Two electrons in a prolate quantum dot

Two electrons in a trap with frequencies 1.2, 1.2 and 1 have the relative Hamiltonian H = p² + ¼[1.44(x² + y²) + z²] + λ/r on ℝ³, in oscillator units, with λ = 20. E₁ ≤ E₂ ≤ … are its triplet levels that are even in z, with angular momentum 1 about that axis.

Bounds, including ρ, are rounded outwards (lower ones down, upper ones up). Gaps come from the printed numbers.

At λ = 0, the levels (i + ½) + 1.2(j + 1), with i even and j = 1, 3, …, begin with 2.9 at (0, 1), 4.9 at (2, 1), 5.3 at (0, 3), 6.9 at (4, 1), 7.3 at (2, 3), 7.7 at (0, 5), 8.9 at (6, 1), 9.3 at (4, 3), 9.7 at (2, 5), 10.1 at (0, 7), 10.9 at (8, 1), 11.3 at (6, 3), 11.7 at (4, 5), 12.1 at (2, 7) and 12.5 at (0, 9). The tangent 20/r ≥ 30/3.45 − 10r²/3.45³ takes 0.9741 off each squared trap frequency, leaving modes 0.1609 and 0.6826. So E₁ ≥ 10.141 from 8.6957 + 0.5 × 0.1609 + 2 × 0.6826 and E₂ ≥ 10.463 from 8.6957 + 2.5 × 0.1609 + 2 × 0.6826.

Trial functions are rᵏ Y(l, m = 1) exp(−0.275r²), with θ the angle from the z axis and |l| ≤ k ≤ D. H sends rᵏ to [l(l + 1) − k(k + 1)]rᵏ⁻² + λrᵏ⁻¹ + (1.1k + 1.65)rᵏ + (0.0575 − 0.11 cos²θ)rᵏ⁺², and between l = 1, 3 and 5, cos²θ has diagonal 1/5, 7/15, 19/39 and couplings √(8/175) and √(40/693).

Levels rise with λ, and if Eₙ₊₁ ≥ ρ, a state with mean η < ρ and variance σ² proves Eₙ ≥ η − σ²/(ρ − η). So start from E₁₅ ≥ 12.5, and raise λ while the Ritz value of E₁₄ (D = 28) stays under that.
λ | Ritz values just below η | η − σ²/(ρ − η) | from here on
1 | 10.51, 11.19, 11.58, 11.98 | 12.4000 − (2.0×10⁻¹⁹)/(12.5 − 12.4000) | E₁₄ ≥ 12.399
2 | 10.34, 10.91, 11.47, 11.85 | 12.2614 − (1.2×10⁻¹⁸)/(12.399 − 12.2614) | E₁₃ ≥ 12.261
3 | 10.20, 10.65, 11.31, 11.74 | 12.1248 − (1.9×10⁻¹⁸)/(12.261 − 12.1248) | E₁₂ ≥ 12.124
4 | 10.09, 10.50, 10.97, 11.70 | 12.0063 − (8.9×10⁻¹⁹)/(12.124 − 12.0063) | E₁₁ ≥ 12.006
4.5 | 9.62, 10.23, 10.64, 11.12 | 11.8972 − (1.0×10⁻²¹)/(12.006 − 11.8972) | E₁₀ ≥ 11.897
6.5 | 9.49, 10.41, 10.79, 11.22 | 11.7361 − (3.9×10⁻²²)/(11.897 − 11.7361) | E₉ ≥ 11.736
8 | 9.42, 9.97, 10.98, 11.19 | 11.6397 − (3.2×10⁻²¹)/(11.736 − 11.6397) | E₈ ≥ 11.639
9 | 9.18, 9.71, 10.29, 11.34 | 11.4619 − (8.2×10⁻²¹)/(11.639 − 11.4619) | E₇ ≥ 11.461
9 | 8.12, 9.18, 9.71, 10.29 | 11.3429 − (3.3×10⁻²²)/(11.461 − 11.3429) | E₆ ≥ 11.342
12 | 8.18, 9.09, 10.27, 10.56 | 11.2180 − (2.9×10⁻²⁴)/(11.342 − 11.2180) | E₅ ≥ 11.217
14 | 8.88, 9.71, 10.94 | 11.1244 − (5.4×10⁻²³)/(11.217 − 11.1244) | E₄ ≥ 11.124
14.5 | 9.05, 9.86 | 11.1013 − (7.8×10⁻²⁴)/(11.124 − 11.1013) | E₃ ≥ 11.101
18.5 | 10.34 | 11.0542 − (8.4×10⁻²⁵)/(11.101 − 11.0542) | E₂ ≥ 11.054

At λ = 20, take ρ = 11.054. The same inequality, Temple's, now bounds E₁ from the unrounded η and σ². E₁'s gap is relative to its Coulomb shift 7.90.
D | functions | E₁ | σ² for E₁ | gap | time
4 | 6 | [9.36, 10.86] | 0.30 | 19% | 7 ms
6 | 12 | [10.749, 10.802] | 0.013 | 0.67% | 9 ms
8 | 20 | [10.7983, 10.7996] | 0.00029 | 0.016% | 10 ms
12 | 42 | [10.79947191, 10.79947207] | 3.8×10⁻⁸ | 2.0×10⁻⁶% | 20 ms
16 | 72 | [10.799472057, 10.799472058] | 2.2×10⁻¹² | 1.3×10⁻⁸% | 40 ms
Neither 4.9 nor 10.463 could have served as Temple's ρ for E₁. E₁'s trial state has weights 0.7989, 0.1922, 0.0087, 0.0002 in l = 1, 3, 5, 7, and under 0.0001 in each other l.